Blume–Capel model on the oblique lattice, with J₁, J₂, J₃, J₅, h and D

The infinite oblique lattice consists of the integer points (x, y), with metric R² = 3x² + 2xy + 4y². Each site has a spin S = 0 or ±1, and H = Σ J SᵢSⱼ + Σ D Sᵢ² − Σ h Sᵢ, counting each pair once, with couplings labelled by symmetry class.

class | R² | example | pairs per site
1 | 3 | (0,0) to (1,0) | 1
2 | 4 | (0,0) to (0,1) | 1
3 | 5 | (1,0) to (0,1) | 1
5 | 12 | (2,0) to (0,1), no site at its midpoint | 1

Bound the ground-state energy per site, E₀, for (J₁, J₂, J₃, J₅, h, D) = (3, −1, 1, 1, 9, 2), (6, 2, 2, −2, 20, 5), (10, 3, 3, 3, 29, 1) and (20, 11, 8, 5, 56, 5).

With spatial averages M = ⟨S⟩, Q = ⟨S²⟩ and C = ⟨SᵢSⱼ⟩, the energy per site is E = J₁C₁ + J₂C₂ + J₃C₃ + J₅C₅ − hM + DQ. An inequality that holds in every state of a small cluster can be averaged over all the cluster's symmetry images. That makes it a linear constraint on these moments in any configuration, periodic or not. Below, a, b, c, … are the values on a cluster's sites, in order, and brackets give the classes of their pairs. Each step adds a constraint that the last optimum violates, and minimizes E again. The steps were picked from a wider search, with the final certificate known.

For (3, −1, 1, 1, 9, 2), E = −9M + 2Q + 3C₁ − C₂ + C₃ + C₅. Term by term, E ≥ −15 at the moments (M, Q, C₁, C₂, C₃, C₅) = (1, 0, −1, 1, −1, −1).
On the site a (0,0), the integer N = a has ⟨N⟩ = M and ⟨N²⟩ = Q, so N(N−1) ≥ 0 gives L₁ = −M + Q ≥ 0. It was −1 at the last optimum; now linear programming gives E ≥ −13 at (1, 1, −1, 1, −1, −1).
On (0,0), (1,0) [in class 1], (a+b)(a+b−1) ≥ 0 gives L₂ = −M + Q + C₁ ≥ 0. It was −1; now E ≥ −10 at (1, 1, 0, 1, −1, −1).
On (2,0), (0,1) [in class 5], (a+b−1)(a+b−2) ≥ 0 gives L₃ = 1 − 3M + Q + C₅ ≥ 0. It was −2; now E ≥ −8 at (1, 1, 0, 1, −1, 1).
On (1,0), (0,1) [in class 3], (a+b−1)(a+b−2) ≥ 0 gives L₄ = 1 − 3M + Q + C₃ ≥ 0. It was −2; now E ≥ −6 at (1, 1, 0, 1, 1, 1).
On the sites of L₂, −a − b + ab ≥ −1 in all 3² states, so L₅ = 1 − 2M + C₁ ≥ 0. It was −1; now E ≥ −21/4 at (1/4, 3/4, −1/2, 1, −1, −1).
On (0,0), (0,1) [in class 2], (a−b)(a−b−1) ≥ 0 gives L₆ = Q − C₂ ≥ 0. It was −1/4; now E ≥ −5 at (1/3, 1, −1/3, 1, −1, −1).
On the sites of L₃, −a − b + ab ≥ −1 in all 3² states, so L₇ = 1 − 2M + C₅ ≥ 0. It was −2/3; now E ≥ −9/2 at (1/4, 3/4, −1/2, 3/4, −1, −1/2).
On the sites of L₄, −a − b + ab ≥ −1 in all 3² states, so L₈ = 1 − 2M + C₃ ≥ 0. It was −1/2; now E ≥ −4 at (1/2, 1/2, 0, 1/2, 0, 0).
On the triangle a (1,0), b (2,0), c (0,1) [ab in class 1; ac in 3; bc in 5], (a+b+c−1)(a+b+c−2) ≥ 0 gives L₉ = 2 − 9M + 3Q + 2C₁ + 2C₃ + 2C₅ ≥ 0. It was −1; now E ≥ −11/3 at (2/3, 2/3, 1/3, 2/3, 1/3, 1/3).
The certificate is E + 11/3 = (7/3)L₅ + L₆ + (1/3)L₇ + (1/3)L₈ + (1/3)L₉, in which no term is negative. From above, a search of periodic cells suggests S = −1 where x ≡ 0 mod 3; otherwise S = +1 (3-site cell). Per cell SᵢSⱼ sums to −1 over 3, 3 over 3, −1 over 3 and −1 over 3 pairs, and the moments are (1/3, 1, −1/3, 1, −1/3, −1/3), so E₀ = −11/3.
Relative to the ordering energy (a uniformly random configuration’s energy minus this one’s), 4/3 + 11/3 = 5, the gap went 227%, 187%, 127%, 87%, 47%, 32%, 27%, 17%, 6.7%, 0, and dropping one constraint reopens it to 47% (L₅), 6.7% (L₆), 2.7% (L₇), 2.7% (L₈) or 6.7% (L₉). The simpler choice of S = +1 everywhere has moments (1, 1, 1, 1, 1, 1), so the certificate's nonzero term is L₉ = 2, and it lies (1/3)·2 = 2/3 above the lower bound.

For (6, 2, 2, −2, 20, 5), E = −20M + 5Q + 6C₁ + 2C₂ + 2C₃ − 2C₅. With L₁ to L₉, E ≥ −23/2 at (1/2, 1/2, 0, −1, 0, 1).
On the sites of L₆, (a+b−1)(a+b−2) ≥ 0 gives L₁₀ = 1 − 3M + Q + C₂ ≥ 0. It was −1; now E ≥ −19/2 at (1/2, 1/2, 0, 0, 0, 1).
On the sites of L₃, (b−a)(b−a−1) ≥ 0 gives L₁₁ = Q − C₅ ≥ 0. It was −1/2; now E ≥ −35/4 at (1/4, 3/4, −1/2, −1, −1/2, 3/4).
On (0,0), (1,0), (0,1) [ab in 1; ac in 2; bc in 3], (a+b+c−1)(a+b+c−2) ≥ 0 gives L₁₂ = 2 − 9M + 3Q + 2C₁ + 2C₂ + 2C₃ ≥ 0. It was −2; now E ≥ −8 at (2/3, 2/3, 1/3, 1/3, 1/3, 2/3).
The certificate is E + 8 = (1/2)L₁ + 5L₅ + L₈ + L₁₀ + 2L₁₁ + (1/2)L₁₂. Take S = 0 where x − y ≡ 0 mod 3; otherwise S = +1 (3-site cell). Per cell SᵢSⱼ sums to 1 over 3, 1 over 3, 1 over 3 and 2 over 3 pairs, which matches the optimum, so E₀ = −8.
Relative to the ordering energy, 10/3 + 8 = 34/3, the gap went 31%, 13%, 6.6%, 0, and dropping one constraint reopens it to 44% (L₅), 1.3% (L₈), 8.8% (L₁₀), 5.9% (L₁₁) or 6.6% (L₁₂). Dropping just L₁ costs nothing. For general couplings the multipliers are (5J₅ + h + 5D − 2J₁ − 8J₂ − 2J₃)/6 on L₁, (J₁ − 2J₂ − 2J₃ − J₅ + h − D)/3 on L₅, (J₃ + h − 2J₁ − 2J₂ − J₅ − D)/3 on L₈, (J₂ + h − 2J₁ − 2J₃ − J₅ − D)/3 on L₁₀, −J₅ on L₁₁ and (2J₁ + 2J₂ + 2J₃ + J₅ − h + D)/6 on L₁₂. Varying h alone, the proof holds for 17 ≤ h ≤ 23. Below 17 the structure is beaten by S = −1 where x − y ≡ 0 mod 3; otherwise S = +1 (3-site cell), with moments (1/3, 1, −1/3, −1/3, −1/3, 1). Above 23 it is beaten by S = +1 everywhere, with moments (1, 1, 1, 1, 1, 1).

For (10, 3, 3, 3, 29, 1), E = −29M + Q + 10C₁ + 3C₂ + 3C₃ + 3C₅. With L₁ to L₁₂, E ≥ −33/2 at (0, 1, −1, −1, −1/2, −1).
On the parallelogram a (0,0), b (1,0), c (−1,1), d (0,1) [ab, cd in 1; ad in 2; ac, bd in 3; bc in 5], N = a+b+c+d has ⟨N⟩ = 4M and ⟨N²⟩ = 4Q + 4C₁ + 2C₂ + 4C₃ + 2C₅, so (N−1)(N−2) ≥ 0 gives L₁₃ = 1 − 6M + 2Q + 2C₁ + C₂ + 2C₃ + C₅ ≥ 0. It was −2; now E ≥ −29/2 at (1/3, 1, −1/3, −1, 1/2, −1/3).
On the sites of L₆, −a − b + ab ≥ −1 in all 3² states, so L₁₄ = 1 − 2M + C₂ ≥ 0. It was −2/3; now E ≥ −27/2 at (1/2, 1, 0, 0, 0, 0).
The certificate is E + 27/2 = 7L₅ + (3/2)L₇ + (3/2)L₁₃ + (3/2)L₁₄ + 2(1 − Q). Take S = −1 where x − y ≡ 0 mod 4; otherwise S = +1 (4-site cell). Per cell SᵢSⱼ sums to 0 over 4, 0 over 4, 0 over 4 and 0 over 4 pairs, which matches the optimum, so E₀ = −27/2.
Relative to the ordering energy, 2/3 + 27/2 = 85/6, the gap went 21%, 7.1%, 0, and dropping one constraint reopens it to 39% (L₅), 7.1% (L₇), 21% (L₁₃) or 7.1% (L₁₄). For general couplings the multipliers are (J₁ − 2J₂ − 2J₃ − 2J₅ + h)/3 on L₅, (4J₅ + h − 2J₁ − 2J₂ − 2J₃)/6 on L₇, (J₃ + h − 2J₁ − 2J₂ − 2J₅)/3 on L₈, (2J₁ + 2J₂ + 2J₃ + 2J₅ − h)/6 on L₁₃, (4J₂ + h − 2J₁ − 2J₃ − 2J₅)/6 on L₁₄ and (2J₁ + 2J₂ + 2J₃ + 2J₅ − h − 3D)/3 on (1 − Q). Varying J₂ alone, the proof holds for 3/4 ≤ J₂ ≤ 3.

For (20, 11, 8, 5, 56, 5), E = −56M + 5Q + 20C₁ + 11C₂ + 8C₃ + 5C₅. With L₁ to L₁₄, E ≥ −27 at (0, 1, −1, −1, 1/2, −1).
On the parallelogram a (0,0), b (1,0), c (−1,1), d (0,1), add these lines, whose means follow the arrows:
  −(a + b + c + d) → −4M
  ab + cd → 2C₁
  ad → C₂
  ac + bd → 2C₃
  bc → C₅
Over 3⁴ states the least sum is −2, so L₁₅ = 2 − 4M + 2C₁ + C₂ + 2C₃ + C₅ ≥ 0. It was −1; now E ≥ −97/4 at (1/4, 3/4, −1/2, −1/2, 1/2, −1/2).
The certificate is E + 97/4 = (5/2)L₂ + (19/2)L₅ + L₇ + (5/4)L₁₃ + 7L₁₄ + (11/4)L₁₅. Take S = −1 where x − y ≡ 0 mod 4; S = 0 for 2; otherwise S = +1 (4-site cell). Per cell SᵢSⱼ sums to −2 over 4, −2 over 4, 2 over 4 and −2 over 4 pairs, which matches the optimum, so E₀ = −97/4.
Relative to the ordering energy, 10/3 + 97/4 = 331/12, the gap went 10%, 0, and dropping one constraint reopens it to 4.5% (L₂), 20% (L₅), 1.8% (L₇), 2.3% (L₁₃), 13% (L₁₄) or 10% (L₁₅). As Q = 3/4 + (1/2)L₂ − (1/2)L₅ + (1/4)L₁₃ − (1/4)L₁₅, any configuration within ε of E₀ has 3/4 − (1/11)ε ≤ Q ≤ 3/4 + (1/5)ε.

The searches whose results were kept took 0.2 s.